Conserved strings in the cluster model in a field on a star with four arms

Each site has a spin ½ with Pauli matrices X, Y, Z, and a string is a product of these. Find the lowest eigenvalue E₀, and the next, of
  (a) H = −X₁Z₂Z₃Z₄Z₅ − Z₁X₂ − Z₁X₃ − Z₁X₄ − Z₁X₅ − 2X₁ − 3X₂ − 3X₃ − 3X₄ − 3X₅
  (b) H = −4X₁Z₂Z₃Z₄Z₅ − 4Z₁X₂ − 4Z₁X₃ − 4Z₁X₄ − 4Z₁X₅ − 3X₁ − 3X₂ − 3X₃ − 3X₄ − 3X₅
  (c) H = −X₁Z₂Z₃Z₄Z₅ − Z₁X₂ − Z₁X₃ − Z₁X₄ − Z₁X₅ − X₁ − X₂ − X₃ − X₄ − X₅
  (d) H = −X₁Z₂Z₃Z₄Z₅ − 3Z₁X₂ − 3Z₁X₃ − 3Z₁X₄ − 3Z₁X₅ − 3X₁ − X₂ − X₃ − X₄ − X₅

Lower bounds are rounded down. Percentages come from the rounded numbers as printed.

(a) A sum Σ aP of mutually anticommuting strings squares to Σ a², so it is at least −√(Σ a²). Splitting the terms into such groups,
  −2X₁ − Z₁X₂ ≥ −√(4 + 1) = −√5
  −3X₅ − X₁Z₂Z₃Z₄Z₅ ≥ −√(9 + 1) = −√10
  −3X₂ − 3X₃ − Z₁X₃ − 3X₄ − Z₁X₄ − Z₁X₅ ≥ −12 (term by term)
and E₀ ≥ −12 − √5 − √10 ≥ −17.3984.

The independent strings q₁ = X₂X₃, q₂ = X₂X₄ and q₃ = X₂X₅ commute with each other and with every term, so each can be set to ±1. Since Z₁X₃ = q₁·Z₁X₂, Z₁X₄ = q₂·Z₁X₂, Z₁X₅ = q₃·Z₁X₂, X₃ = q₁·X₂, X₄ = q₂·X₂, X₅ = q₃·X₂,
  H = −X₁Z₂Z₃Z₄Z₅ + (−3 − 3q₁ − 3q₂ − 3q₃)X₂ + (−1 − q₁ − q₂ − q₃)Z₁X₂ − 2X₁.
Here X₁Z₂Z₃Z₄Z₅ and X₂ anticommute, and Z₁X₂ and X₁ anticommute, while the two groups commute. In a sector both groups and their product are traceless, so each gives a square root with either sign.

Each row is a sector. Its lowest level is the constant, if any, minus the length of each vector of coefficients.
q₁ q₂ q₃ | coefficients of X₁Z₂Z₃Z₄Z₅, X₂ | coefficients of Z₁X₂, X₁ | lowest level
+ + + | (−1, −12) | (−4, −2) | −2√5 − √145 ≈ −16.514
+ + − | (−1, −6) | (−2, −2) | −2√2 − √37 ≈ −8.911
+ − + | (−1, −6) | (−2, −2) | −2√2 − √37 ≈ −8.911
+ − − | (−1, 0) | (0, −2) | −3
− + + | (−1, −6) | (−2, −2) | −2√2 − √37 ≈ −8.911
− + − | (−1, 0) | (0, −2) | −3
− − + | (−1, 0) | (0, −2) | −3
− − − | (−1, 6) | (2, −2) | −2√2 − √37 ≈ −8.911

Each choice of the q's and of the roots' signs holds one state. So E₀ = −2√5 − √145 ≈ −16.5137, with one state. The next level is −2√2 − √37, and the gap is −2√2 + 2√5 − √37 + √145 ≈ 7.6025. The first bound was 5.4% too low.

(b) Grouping the terms,
  −3X₁ − 4Z₁X₂ ≥ −√(9 + 16) = −5
  −3X₅ − 4X₁Z₂Z₃Z₄Z₅ ≥ −√(9 + 16) = −5
  −3X₂ − 3X₃ − 4Z₁X₃ − 3X₄ − 4Z₁X₄ − 4Z₁X₅ ≥ −21 (term by term)
and E₀ ≥ −31.

As before,
  H = −4X₁Z₂Z₃Z₄Z₅ + (−3 − 3q₁ − 3q₂ − 3q₃)X₂ + (−4 − 4q₁ − 4q₂ − 4q₃)Z₁X₂ − 3X₁.

q₁ q₂ q₃ | coefficients of X₁Z₂Z₃Z₄Z₅, X₂ | coefficients of Z₁X₂, X₁ | lowest level
+ + + | (−4, −12) | (−16, −3) | −4√10 − √265 ≈ −28.928
+ + − | (−4, −6) | (−8, −3) | −2√13 − √73 ≈ −15.755
+ − + | (−4, −6) | (−8, −3) | −2√13 − √73 ≈ −15.755
+ − − | (−4, 0) | (0, −3) | −7
− + + | (−4, −6) | (−8, −3) | −2√13 − √73 ≈ −15.755
− + − | (−4, 0) | (0, −3) | −7
− − + | (−4, 0) | (0, −3) | −7
− − − | (−4, 6) | (8, −3) | −2√13 − √73 ≈ −15.755

Each choice of the q's and of the roots' signs holds one state. So E₀ = −4√10 − √265 ≈ −28.9279, with one state. The next level is −2√13 − √73, and the gap is 4√10 − 2√13 − √73 + √265 ≈ 13.1728. The first bound was 7.2% too low.

(c) Grouping the terms,
  −X₁ − Z₁X₂ ≥ −√(1 + 1) = −√2
  −X₅ − X₁Z₂Z₃Z₄Z₅ ≥ −√(1 + 1) = −√2
  −X₂ − X₃ − Z₁X₃ − X₄ − Z₁X₄ − Z₁X₅ ≥ −6 (term by term)
and E₀ ≥ −6 − 2√2 ≥ −8.8285.

As before,
  H = −X₁Z₂Z₃Z₄Z₅ + (−1 − q₁ − q₂ − q₃)X₂ + (−1 − q₁ − q₂ − q₃)Z₁X₂ − X₁.

q₁ q₂ q₃ | coefficients of X₁Z₂Z₃Z₄Z₅, X₂ | coefficients of Z₁X₂, X₁ | lowest level
+ + + | (−1, −4) | (−4, −1) | −2√17 ≈ −8.246
+ + − | (−1, −2) | (−2, −1) | −2√5 ≈ −4.472
+ − + | (−1, −2) | (−2, −1) | −2√5 ≈ −4.472
+ − − | (−1, 0) | (0, −1) | −2
− + + | (−1, −2) | (−2, −1) | −2√5 ≈ −4.472
− + − | (−1, 0) | (0, −1) | −2
− − + | (−1, 0) | (0, −1) | −2
− − − | (−1, 2) | (2, −1) | −2√5 ≈ −4.472

Each choice of the q's and of the roots' signs holds one state. So E₀ = −2√17 ≈ −8.2462, with one state. The next level is −2√5, and the gap is −2√5 + 2√17 ≈ 3.7741. The first bound was 7.1% too low.

(d) Grouping the terms,
  −3X₁ − 3Z₁X₂ ≥ −√(9 + 9) = −3√2
  −X₅ − X₁Z₂Z₃Z₄Z₅ ≥ −√(1 + 1) = −√2
  −X₂ − X₃ − 3Z₁X₃ − X₄ − 3Z₁X₄ − 3Z₁X₅ ≥ −12 (term by term)
and E₀ ≥ −12 − 4√2 ≥ −17.6569.

As before,
  H = −X₁Z₂Z₃Z₄Z₅ + (−1 − q₁ − q₂ − q₃)X₂ + (−3 − 3q₁ − 3q₂ − 3q₃)Z₁X₂ − 3X₁.

q₁ q₂ q₃ | coefficients of X₁Z₂Z₃Z₄Z₅, X₂ | coefficients of Z₁X₂, X₁ | lowest level
+ + + | (−1, −4) | (−12, −3) | −4√17 ≈ −16.492
+ + − | (−1, −2) | (−6, −3) | −4√5 ≈ −8.944
+ − + | (−1, −2) | (−6, −3) | −4√5 ≈ −8.944
+ − − | (−1, 0) | (0, −3) | −4
− + + | (−1, −2) | (−6, −3) | −4√5 ≈ −8.944
− + − | (−1, 0) | (0, −3) | −4
− − + | (−1, 0) | (0, −3) | −4
− − − | (−1, 2) | (6, −3) | −4√5 ≈ −8.944

Each choice of the q's and of the roots' signs holds one state. So E₀ = −4√17 ≈ −16.4924, with one state. The next level is −4√5, and the gap is −4√5 + 4√17 ≈ 7.5482. The first bound was 7.1% too low.